A moment hierarchy for spins 3/2 on a ring of 10

All 10 sites have spin s = 3/2. H = Σ J Sᵢ·Sⱼ over 10 bonds:
J = 1 on 1–2, 1–10, 2–3, 3–4, 4–5, 5–6, 6–7, 7–8, 8–9, 9–10
It has 1,048,576 states and 20 site symmetries. Enclose its ground-state energy E₀.

Bounds are rounded outwards (lower ones down, upper ones up). Gaps and percentages come from the printed bounds.

Luttinger–Tisza. The matrix J has det(x − J) = (x + 2)(x − 2)(x² + x − 1)²(x² − x − 1)². Its lowest eigenvalue is −2, so J + μ ⪰ 0 for μ = 2. Then H + ½Σ μSᵢ² is a sum of squares, and E₀ ≥ −½Σ μ s(s+1) = −½(10×2×3.75) ≥ −37.500. With s² instead, unentangled states have ⟨H⟩ ≥ −22.500.

Or split H into solvable pieces and their symmetry images, and add up the minima. S(A) sums the spins on the sites A:
  0.5 S₁·S(2,10) ≥ −0.5×(3/2)×(3 + 1) = −3 [10 images]
Pairs in several pieces get their full J: 2×0.5 = 1 on 1–2 (and pairs equivalent by symmetry). So E₀ ≥ −10×3 = −30. Luttinger–Tisza's optimum would make 0.5 S₁·S(2,10) ≈ −3.75, below its minimum.

From above, couple spins of sizes a and b to c (a ⊗ b → c), step by step. In a coupled state Sᵢ acts as gᵢS(A) (projection theorem), with g = 1 at first. Joining A to B adds the energy K times the product S(A)·S(B), where K = Σ J gᵢgⱼ over the bonds between them:
  Align S(4,6) to 3: g = 1/2.
  Align S(7,9) to 3: g = 1/2.
  S(7,9) with S₈, 3 ⊗ 3/2 → 3/2: product (3.75 − 12 − 3.75)/2 = −6, K = 2×1×(1/2) = 1, energy −6; g scales by (12 − 6)/3.75 = 8/5 and −3/5.
  S₁ with S(7,8,9), 3/2 ⊗ 3/2 → 3: product (12 − 3.75 − 3.75)/2 = 2.25, K = 0, energy 0; g scales by 1/2 and 1/2.
  S(4,6) with S₅, 3 ⊗ 3/2 → 3/2: product (3.75 − 12 − 3.75)/2 = −6, K = 2×1×(1/2) = 1, energy −6; g scales by (12 − 6)/3.75 = 8/5 and −3/5.
  S(1,7,8,9) with S₁₀, 3 ⊗ 3/2 → 3/2: product (3.75 − 12 − 3.75)/2 = −6, K = 1×(1/2) + 1×(2/5) = 0.9, energy −5.4; g scales by (12 − 6)/3.75 = 8/5 and −3/5.
  S₂ with S(4,5,6), 3/2 ⊗ 3/2 → 3: product (12 − 3.75 − 3.75)/2 = 2.25, K = 0, energy 0; g scales by 1/2 and 1/2.
  S(1,7,8,9,10) with S₃, 3/2 ⊗ 3/2 → 3: product (12 − 3.75 − 3.75)/2 = 2.25, K = 0, energy 0; g scales by 1/2 and 1/2.
  S(1,3,7,8,9,10) with S(2,4,5,6), 3 ⊗ 3 → 0: product (0 − 12 − 12)/2 = −12, K = 2×1×(2/5)×(1/2) + 1×(1/2)×(1/2) + 1×(8/25)×(2/5) = 0.778, energy −9.336.
So E₀ ≤ −2×6 − 5.4 − 9.336 = −26.736, with S = 0.

Matrix-product states of spin 0 keeping 10, 30 and 100 multiplets (0.6 s) certify E₀ ≤ −28.507, −28.518 and −28.518. From below, minimize ⟨H⟩ over moments that obey ⟨O†O⟩ ≥ 0 for O in a growing span of operators, and two commutator conditions that any ground state meets. Quadratics are Sᵢ·Sⱼ, Sᵢ×Sⱼ and the symmetric traceless tensors SᵢᵃSⱼᵇ (also with i = j). Gaps are relative to the best trial energy, −28.518:
  the identity and the 10 spins, which is Luttinger–Tisza with the best μ (5 moments, <0.1 s): E₀ ≥ −37.500, gap 31%
  + quadratics on the 10 bonds (27 moments, <0.1 s): E₀ ≥ −29.027, gap 1.8%
  + quadratics on 20 pairs within distance 2 (51 moments, <0.1 s): E₀ ≥ −28.929, gap 1.4%
  + quadratics on all 45 pairs (76 moments, <0.1 s): E₀ ≥ −28.734, gap 0.76%
  + ⟨[H, Sᵢ·Sⱼ×Sₖ]⟩ = 0 (76 moments, <0.1 s): E₀ ≥ −28.726, gap 0.73%
  + ⟨[O†, [H, O]]⟩ ≥ 0 (76 moments, 0.2 s): E₀ ≥ −28.661, gap 0.50%
  + Sᵢ(Sⱼ·Sₖ) and Sᵢ·Sⱼ×Sₖ on connected sites (149 moments, 0.2 s): E₀ ≥ −28.563, gap 0.16%
So −2.8563 ≤ E₀/10 ≤ −2.8518. Entanglement gains at least −22.5 + 28.518 = 6.018, and the enclosure's width, 0.045, is 0.75% of that.

The quadratics gain 8.766 in reaching −28.734. That bound falls to −29.153 (5% of the gain lost) without Sᵢ·Sⱼ, falls to −33.222 (51% of the gain lost) without Sᵢ×Sⱼ and falls to −28.744 (under 1% of the gain lost) without the tensors.

Uncertified mean ⟨Sᵢ·Sⱼ⟩ in the last relaxation (trial state in brackets):
  distance 1: −2.86 (−2.85) on 10 pairs like 1–2
  distance 2: 1.92 (1.93) on 10 pairs like 1–3
  distance 3: −1.70 (−1.74) on 10 pairs like 1–4
  distance 4: 1.52 (1.56) on 10 pairs like 1–5
  distance 5: −1.51 (−1.55) on 5 pairs like 1–6
The pieces' gap of 5.2% arises as the trial state's unrounded correlations give 0.5 S₁·S(2,10) ≈ −2.85 against −3.

With ⟨H⟩ at most the trial energy, quadratics and commutators certify that in any ground state ⟨Sᵢ·Sⱼ⟩, averaged over the 10 pairs like 1–3, is in [1.82, 1.98], out of [−3.75, 2.25]. Likewise S(S+1) ≤ 0.8, so the total spin is 0. As no loop is frustrated, Lieb–Mattis agrees.